22 strictly correlated electrons in a super-Gaussian dot with a Gaussian core

In the continuous plane, 22 electrons have a density ρ that is the sum of a part ∝ exp(−r²), holding 1, and a part ∝ exp(−r³/27), holding 21. Pairs at distance d repel with w = 1/d. V is the least mean repulsion of any plan, a joint distribution of the 22 positions with density ρ.

Bounds on V are rounded outwards (lower ones down, upper ones up), and percentages come from the printed numbers unless stated otherwise.

A first bound uses only ∫r²ρ ≈ 1·1 + 21·5.935 ≈ 125.6. As Σ_{i<j} d² = 22Σ|r_i|² − |Σr_i|², the mean d² of the 231 pairs is at most (2/21)·125.6 ≈ 11.96, and since w is falling and convex in d², V is at least 231 times w at that d²: V ≥ 66.7.

Upper bounds. The mean number N(r) within r is 1, 2, … at r = 0.539, 0.776, 0.968, 1.14, 1.29, 1.44, 1.58, 1.71, 1.84, 1.97, 2.10, 2.23, 2.36, 2.50, 2.64, 2.79, 2.95, 3.13, 3.34, 3.61, 3.99. Cut ρ into 2200 thin annuli of equal weight, deal them into 100 equally likely configurations, optimize each one's angles and rotate it at random. Placing electrons at N(r) = t, 1 + t, 2 + t, … for 0 < t < 1 gives V ≤ 93.020, the zigzag t, 2 − t, 2 + t, 4 − t, 4 + t, … gives 92.954, and annealing the deal gives 92.867 (10 s).

Lower bounds. Suppose w ≥ g = u(r) + u(r′) + Σ_{l≤L} K_l(r, r′) cos lθ at all radii and mutual angles θ, where each kernel K_l is positive semidefinite. Summed over all pairs and self-pairs, its term is a sum of squared multipole moments, which average at least those of ρ (zero for l > 0). So V ≥ 21∫ρu + ½∬ρρK₀ − ½Σ∫ρK_l(r, r). A semidefinite program finds g in 22 radial splines, and interval arithmetic checks it everywhere, lowering it slightly where needed. Gaps to the best plan are relative to its repulsion:
L | unknowns | V ≥ | gap | time | g at r = r′ = 2.1
0 | 253 | 61.425 | 34% | 3 s | 0.238
1 | 506 | 79.377 | 15% | 5 s | 0.336 + 0.148 cos θ
2 | 759 | 86.571 | 6.8% | 5 s | 0.394 + 0.235 cos θ + 0.079 cos 2θ
3 | 1012 | 89.881 | 3.2% | 8 s | 0.434 + 0.297 cos θ + 0.129 cos 2θ + 0.047 cos 3θ
4 | 1265 | 91.487 | 1.5% | 8 s | 0.463 + 0.340 cos θ + 0.165 cos 2θ + 0.076 cos 3θ + 0.027 cos 4θ
6 | 1771 | 92.594 | 0.29% | 17 s | 0.499 + 0.401 cos θ + 0.215 cos 2θ + 0.118 cos 3θ + 0.061 cos 4θ + 0.028 cos 5θ + 0.010 cos 6θ
8 | 2277 | 92.784 | 0.089% | 24 s | 0.513 + 0.426 cos θ + 0.237 cos 2θ + 0.136 cos 3θ + 0.077 cos 4θ + 0.040 cos 5θ + 0.019 cos 6θ + 0.008 cos 7θ + 0.002 cos 8θ
12 | 3289 | 92.791 | 0.082% | 43 s | 0.515 + 0.428 cos θ + 0.239 cos 2θ + 0.138 cos 3θ + 0.078 cos 4θ + 0.042 cos 5θ + 0.020 cos 6θ + 0.009 cos 7θ + 0.003 cos 8θ + 0.001 cos 9θ
Terms of g under 0.0005 in size are left out.

So 92.791 ≤ V ≤ 92.867. What follows is uncertified. In the best plan, multipole fluctuations account for 3% of the unrounded gap (l = 0), 4% (l = 1), 6% (l = 2), 4% (l = 3), 4% (l = 4), 2% (l = 5), 2% (l = 6) and 2% (l = 7). The rest is any other l, w − g on the plan's pairs, and discretization.

The bound's derivative approximates the Kantorovich potential v = δV/δρ; a trap −v would balance the repulsion. The last three columns are averages over the best plan, for an electron at r and for the count within r:
r | N(r) | ρ | v − v(4.7) | r² × outward force | distance to nearest neighbour | count's variance
0.24 | 0.20 | 1.1 | 7.75 | 0.03 | 1.0 | 0.2
0.41 | 0.59 | 1.1 | 7.64 | 0.13 | 1.0 | 0.2
0.95 | 2.90 | 0.93 | 6.97 | 1.46 | 1.0 | 0.1
1.3 | 5.05 | 0.82 | 6.35 | 3.29 | 1.1 | 0.6
1.7 | 7.90 | 0.70 | 5.51 | 6.38 | 1.1 | 0.4
2 | 10.20 | 0.62 | 4.83 | 9.27 | 1.2 | 0.7
2.3 | 12.52 | 0.53 | 4.13 | 12.48 | 1.3 | 0.9
2.6 | 14.72 | 0.43 | 3.43 | 15.56 | 1.3 | 0.7
2.9 | 16.69 | 0.33 | 2.76 | 18.17 | 1.4 | 0.8
3.4 | 19.24 | 0.19 | 1.77 | 20.63 | 1.7 | 1.0
4.2 | 21.35 | 0.053 | 0.565 | 22.21 | 2.1 | 0.2
4.7 | 21.80 | 0.018 | 0 | 22.50 | 2.4 | 0.2

How closely the rounded series for g follow w at r = r′ = 2.1 (rounded and not yet lowered, they can slightly exceed it):
θ | w | L = 1 | L = 2 | L = 4 | L = 12
15° | 1.824 | 0.479 | 0.689 | 1.002 | 1.278
30° | 0.920 | 0.464 | 0.637 | 0.826 | 0.900
45° | 0.622 | 0.441 | 0.560 | 0.623 | 0.622
60° | 0.476 | 0.410 | 0.472 | 0.461 | 0.476
75° | 0.391 | 0.374 | 0.386 | 0.368 | 0.391
90° | 0.337 | 0.336 | 0.315 | 0.325 | 0.337
105° | 0.300 | 0.298 | 0.265 | 0.299 | 0.300
120° | 0.275 | 0.262 | 0.237 | 0.273 | 0.275
150° | 0.246 | 0.208 | 0.230 | 0.238 | 0.248
180° | 0.238 | 0.188 | 0.238 | 0.239 | 0.237

Each program's dual is a relaxed pair distribution. In any plan 22 + 2⟨Σ_{i<j} cos lθ⟩ is a mean square, but these distributions need to keep it nonnegative only for l ≤ L:
l | L = 1 | L = 2 | L = 4 | L = 12 | plan
1 | 0.1 | 0.2 | 0.1 | 0.3 | 0.3
2 | −431 | 0.4 | 0.5 | 0.4 | 0.7
3 | 84 | −417 | 2.9 | 1.1 | 1.1
4 | 456 | 99 | 0.7 | 7 | 7
5 | −76 | 58 | −347 | 2.1 | 2.5
6 | −382 | 418 | 123 | 3 | 5